Ising star of six spins with a uniform cavity mode

With Pauli matrices X, Y, Z, and no cut-off on the quanta, whose energy is the unit,
H = h + a†a + gV(a + a†), g = 0.4,
h = X₁ + X₂ + X₃ + X₄ + X₅ + X₆ + 0.5(Z₁Z₂ + Z₁Z₃ + Z₁Z₄ + Z₁Z₅ + Z₁Z₆),
V = Z₁ + Z₂ + Z₃ + Z₄ + Z₅ + Z₆.
Enclose the lowest energy E.

Bounds are rounded outwards (lower ones down, upper ones up). Gaps come from the printed numbers.

h has the lowest level −6.326. With |A|² = A†A, dropping |a + gV|² leaves h − 0.16V² ≥ −7.555, where
V² = 6 + 2(Z₁Z₂ + Z₁Z₃ + Z₁Z₄ + Z₁Z₅ + Z₁Z₆ + Z₂Z₃ + Z₂Z₄ + Z₂Z₅ + Z₂Z₆ + Z₃Z₄ + Z₃Z₅ + Z₃Z₆ + Z₄Z₅ + Z₄Z₆ + Z₅Z₆).
The bound ignores the commutators
C = [h, V] = −2i(Y₁ + Y₂ + Y₃ + Y₄ + Y₅ + Y₆),
D = [V, C] = −4(X₁ + X₂ + X₃ + X₄ + X₅ + X₆),
C†C = 24 + 8(Y₁Y₂ + Y₁Y₃ + Y₁Y₄ + Y₁Y₅ + Y₁Y₆ + Y₂Y₃ + Y₂Y₄ + Y₂Y₅ + Y₂Y₆ + Y₃Y₄ + Y₃Y₅ + Y₃Y₆ + Y₄Y₅ + Y₄Y₆ + Y₅Y₆).

Eigenstates have ⟨[H, Va]⟩ = ⟨(C − V)a − gV²⟩ = 0. Adding cg times this and its adjoint turns the square into |a + g(1 − c)V − gcC|², and leaves h − g²[(1 + c²)V² − c(1 − c)D + c²C†C]. Its lowest level, a lower bound on E for any c, is at least −7.318 at c = 0.1, −7.262 at 0.15, −7.247 at 0.2, −7.276 at 0.25 and −7.350 at 0.3 (near the best of eleven values tried, 30 ms in all). For c = 0.2 the operator is
h − 0.1664V² + 0.0256D − 0.0064C†C = −1.152 + 0.8976(X₁ + X₂ + X₃ + X₄ + X₅ + X₆) − 0.0512(Y₁Y₂ + Y₁Y₃ + Y₁Y₄ + Y₁Y₅ + Y₁Y₆ + Y₂Y₃ + Y₂Y₄ + Y₂Y₅ + Y₂Y₆ + Y₃Y₄ + Y₃Y₅ + Y₃Y₆ + Y₄Y₅ + Y₄Y₆ + Y₅Y₆) + 0.1672(Z₁Z₂ + Z₁Z₃ + Z₁Z₄ + Z₁Z₅ + Z₁Z₆) − 0.3328(Z₂Z₃ + Z₂Z₄ + Z₂Z₅ + Z₂Z₆ + Z₃Z₄ + Z₃Z₅ + Z₃Z₆ + Z₄Z₅ + Z₄Z₆ + Z₅Z₆).

The adiabatic bound works with the coordinate q = (a + a†)/2 instead. The zero-point energy of an oscillator of frequency κ gives a†a ≥ (1 − κ²)q² − (1 − κ)/2, and what is left can be minimized at each q. The lowest level of h + 0.8qV is concave in q, so it lies above its chords, and its slope is at most 4.8 in size. At q = 0, ±0.4, …, ±2.8 it is at least −6.327, −6.641, −7.379, −8.335, −9.427, −10.621, −11.909, −13.297. With κ = 0.15 the worst piece is −5.059 − 2.73q + 0.9775q² − 0.425, at q ≈ 1.396, so E ≥ −7.391. A finer and wider grid gives −7.377 at κ = 0.15, and a coherent state at q = 1.3 gives E ≤ −6.907.

Ritz gives −6.632 with 1 quantum, −6.791 with 2, −6.960 with 4 and −7.0291 with 8. From below, E ≥ x if every 64×64 pivot Fₙ = h + n − x − (n + 1)g²VFₙ₊₁⁻¹V is positive, where a completed square shows Fₙ ≥ n/2 for large n. With that and Ritz at 33 quanta, E is in [−7.0312297, −7.0312296] (0.2 s). Relative to the shift from h's level (≈ 0.705) the gaps are 74% (square), 31% (commutator) and 49% (adiabatic).

uncertified means | h | V² | D | C†C
lowest level at c = 0 | −5.76 | 11.23 | 19.89 | 16.00
at c = 0.2 | −5.57 | 12.22 | 18.07 | 17.01
Ritz state, with ⟨a†a⟩ ≈ 1.4 | −5.29 | 12.20 | 16.43 | 27.30

As g varies, with the lower bounds on the left:
g | square | commutator (c) | adiabatic (κ) | E | coherent state
0.1 | −6.381 | −6.359 (0.2) | −6.362 (0.93) | [−6.347, −6.346] | −6.326
0.2 | −6.555 | −6.466 (0.2) | −6.480 (0.7) | [−6.414, −6.413] | −6.326
0.3 | −6.902 | −6.701 (0.2) | −6.738 (0.35) | [−6.573, −6.572] | −6.355
0.4 | −7.555 | −7.247 (0.2) | −7.377 (0.15) | [−7.032, −7.031] | −6.907
0.6 | −11.702 | −11.583 (0.05) | −11.885 (0) | [−11.422, −11.421] | −11.376
0.8 | −21.094 | −21.048 (0.03) | −21.485 (0) | [−20.991, −20.990] | −20.984